A one-dimensional mixture of two Bose gases and two Fermi gases with contact repulsion

Spinless particles fill an infinite line, with ħ = 1, total density 1 and pair potentials λc δ(x − x′). We bound the ground-state energy per particle, E, at λ = 0.05, 0.2, 0.5 and 10.

Species | Density | Mass | c with A | c with B | c with C | c with D
A (boson) | 0.1 | 1 | 8 | 1 | 0 | 2
B (boson) | 0.3 | 1 | 1 | 6 | 3 | 2
C (fermion) | 0.2 | 5 | 0 | 3 | – | 1
D (fermion) | 0.4 | 0.5 | 2 | 2 | 1 | –

Bounds on E and e(γ) are rounded outwards (lower ones down, upper ones up). Gaps come from the printed numbers.

A Lieb–Liniger gas of density n, inverse mass μ and coupling g has the energy density μn³e(γ)/2, with γ = g/(μn). Here e rises from γ at weak coupling to π²/3, and is enclosed from its integral equation, at the unrounded γ. The lowest state of any symmetry is bosonic, so this is a lower bound for any set of species that share μ and g. Split H into such pieces, where the μ's of those that hold a species add to at most its 1/mass, and the g's of those that hold a pair to at most its λc. The pieces' energies add to a lower bound. Like fermions never meet, so their coupling counts as ∞.

λ | Piece | n | μ | g | γ | e(γ) ≥ | Energy
0.05 | ABD | 0.8 | 0.027 | 0.05 | 2.31 | 1.154 | 0.00798
0.05 | BCD | 0.9 | 0.029 | 0.05 | 1.92 | 1.020 | 0.01078
0.05 | AD | 0.5 | 0.0089 | 0.05 | 11.2 | 2.391 | 0.00133
0.05 | BC | 0.5 | 0.15 | 0.1 | 1.33 | 0.7923 | 0.00743
0.05 | A | 0.1 | 0.9641 | 0.3 | 3.11 | 1.380 | 0.00067
0.05 | B | 0.3 | 0.794 | 0.1 | 0.420 | 0.3156 | 0.00338
0.05 | C | 0.2 | 0.021 | ∞ | ∞ | 3.289 | 0.00028
0.05 | D | 0.4 | 1.9351 | ∞ | ∞ | 3.289 | 0.20367
So E ≥ 0.2355.
0.2 | ABD | 0.8 | 0.11 | 0.2 | 2.27 | 1.141 | 0.0321
0.2 | BCD | 0.9 | 0.083 | 0.2 | 2.68 | 1.263 | 0.0382
0.2 | AD | 0.5 | 0.036 | 0.2 | 11.1 | 2.383 | 0.0054
0.2 | BC | 0.5 | 0.117 | 0.38 | 6.50 | 1.982 | 0.0145
0.2 | A | 0.1 | 0.854 | 1.2 | 14.1 | 2.533 | 0.0011
0.2 | B | 0.3 | 0.69 | 0.42 | 2.03 | 1.060 | 0.0099
0.2 | D | 0.4 | 1.771 | ∞ | ∞ | 3.289 | 0.1864
So E ≥ 0.287. Unused coupling: BC 0.02.
0.5 | ABD | 0.8 | 0.23 | 0.5 | 2.72 | 1.275 | 0.0751
0.5 | BCD | 0.9 | 0.16 | 0.5 | 3.47 | 1.468 | 0.0856
0.5 | AD | 0.5 | 0.089 | 0.5 | 11.2 | 2.391 | 0.0133
0.5 | BC | 0.5 | 0.04 | 0.38 | 19.0 | 2.699 | 0.0067
0.5 | A | 0.1 | 0.681 | 3 | 44.1 | 3.010 | 0.0010
0.5 | B | 0.3 | 0.57 | 1.62 | 9.47 | 2.272 | 0.0175
0.5 | D | 0.4 | 1.521 | ∞ | ∞ | 3.289 | 0.1601
So E ≥ 0.359. Unused coupling: BC 0.62.
10 | ABD | 0.8 | 0.74 | 10 | 16.9 | 2.6381 | 0.4998
10 | BCD | 0.9 | 0.2 | 8.5 | 47.2 | 3.0284 | 0.2208
10 | AD | 0.5 | 0.26 | 10 | 76.9 | 3.1253 | 0.0508
10 | BD | 0.7 | 0.06 | 1.5 | 35.7 | 2.9513 | 0.0304
10 | D | 0.4 | 0.74 | ∞ | ∞ | 3.2898 | 0.0779
So E ≥ 0.87. Unused coupling: AA 60, BB 40, BC 21.5, CD 1.5.

From above, a group of species shares one Lieb–Liniger wavefunction, with μ averaged over its particles and g over its pairs. Groups that overlap are independent, and add the mean field λc n n′ for each two of their species. Separate domains divide the line; n is then the density inside one, and its energy is weighted by its share.

λ | Group | Domain (share) | n | μ | g | γ | e(γ) ≤ | Energy
0.05 | A | 1 (1) | 0.1 | 1 | 0.4 | 4.00 | 1.585 | 0.00079
0.05 | B | 1 (1) | 0.3 | 1 | 0.3 | 1.00 | 0.6393 | 0.00863
0.05 | C | 1 (1) | 0.2 | 0.2 | ∞ | ∞ | 3.290 | 0.00263
0.05 | D | 1 (1) | 0.4 | 2 | ∞ | ∞ | 3.290 | 0.21056
Mean field adds 0.03050, so E ≤ 0.2532.
0.2 | A | 1 (1) | 0.1 | 1 | 1.6 | 16.0 | 2.609 | 0.0013
0.2 | B | 1 (1) | 0.3 | 1 | 1.2 | 4.00 | 1.585 | 0.0214
0.2 | C | 1 (1) | 0.2 | 0.2 | ∞ | ∞ | 3.290 | 0.0026
0.2 | D | 1 (1) | 0.4 | 2 | ∞ | ∞ | 3.290 | 0.2106
Mean field adds 0.1220, so E ≤ 0.358.
0.5 | A | 1 (1) | 0.1 | 1 | 4 | 40.0 | 2.985 | 0.0015
0.5 | B | 1 (1) | 0.3 | 1 | 3 | 10.0 | 2.311 | 0.0312
0.5 | C | 1 (1) | 0.2 | 0.2 | ∞ | ∞ | 3.290 | 0.0026
0.5 | D | 1 (1) | 0.4 | 2 | ∞ | ∞ | 3.290 | 0.2106
Mean field adds 0.3050, so E ≤ 0.551.
10 | A | 1 (0.15) | 2/3 | 1 | 80 | 120 | 3.183 | 0.071
10 | C | 1 (0.15) | 4/3 | 0.2 | ∞ | ∞ | 3.290 | 0.117
10 | B | 2 (0.31) | 30/31 | 1 | 60 | 62.0 | 3.088 | 0.434
10 | D | 3 (0.54) | 20/27 | 2 | ∞ | ∞ | 3.290 | 0.722
So E ≤ 1.35.

Method | λ = 0.05 | λ = 0.2 | λ = 0.5 | λ = 10
E ≥, pieces of one species (0.03 s per λ) | 0.2226 | 0.235 | 0.245 | 0.25
E ≥, pieces of up to two species (0.08 s) | 0.2330 | 0.275 | 0.332 | 0.71
E ≥, pieces of up to three species (0.1 s) | 0.2355 | 0.287 | 0.359 | 0.87
E ≥, pieces of up to four species (0.1 s) | 0.2355 | 0.287 | 0.359 | 0.87
E ≤, all independent | 0.2532 | 0.358 | 0.551 | 6.36
E ≤, one group | 2.0398 | 2.040 | 2.040 | 2.04
E ≤, all apart | 0.6923 | 0.971 | 1.224 | 1.71
E ≤, best grouping | 0.2532 | 0.358 | 0.551 | 1.35
best gap/upper bound | 7.0% | 20% | 35% | 36%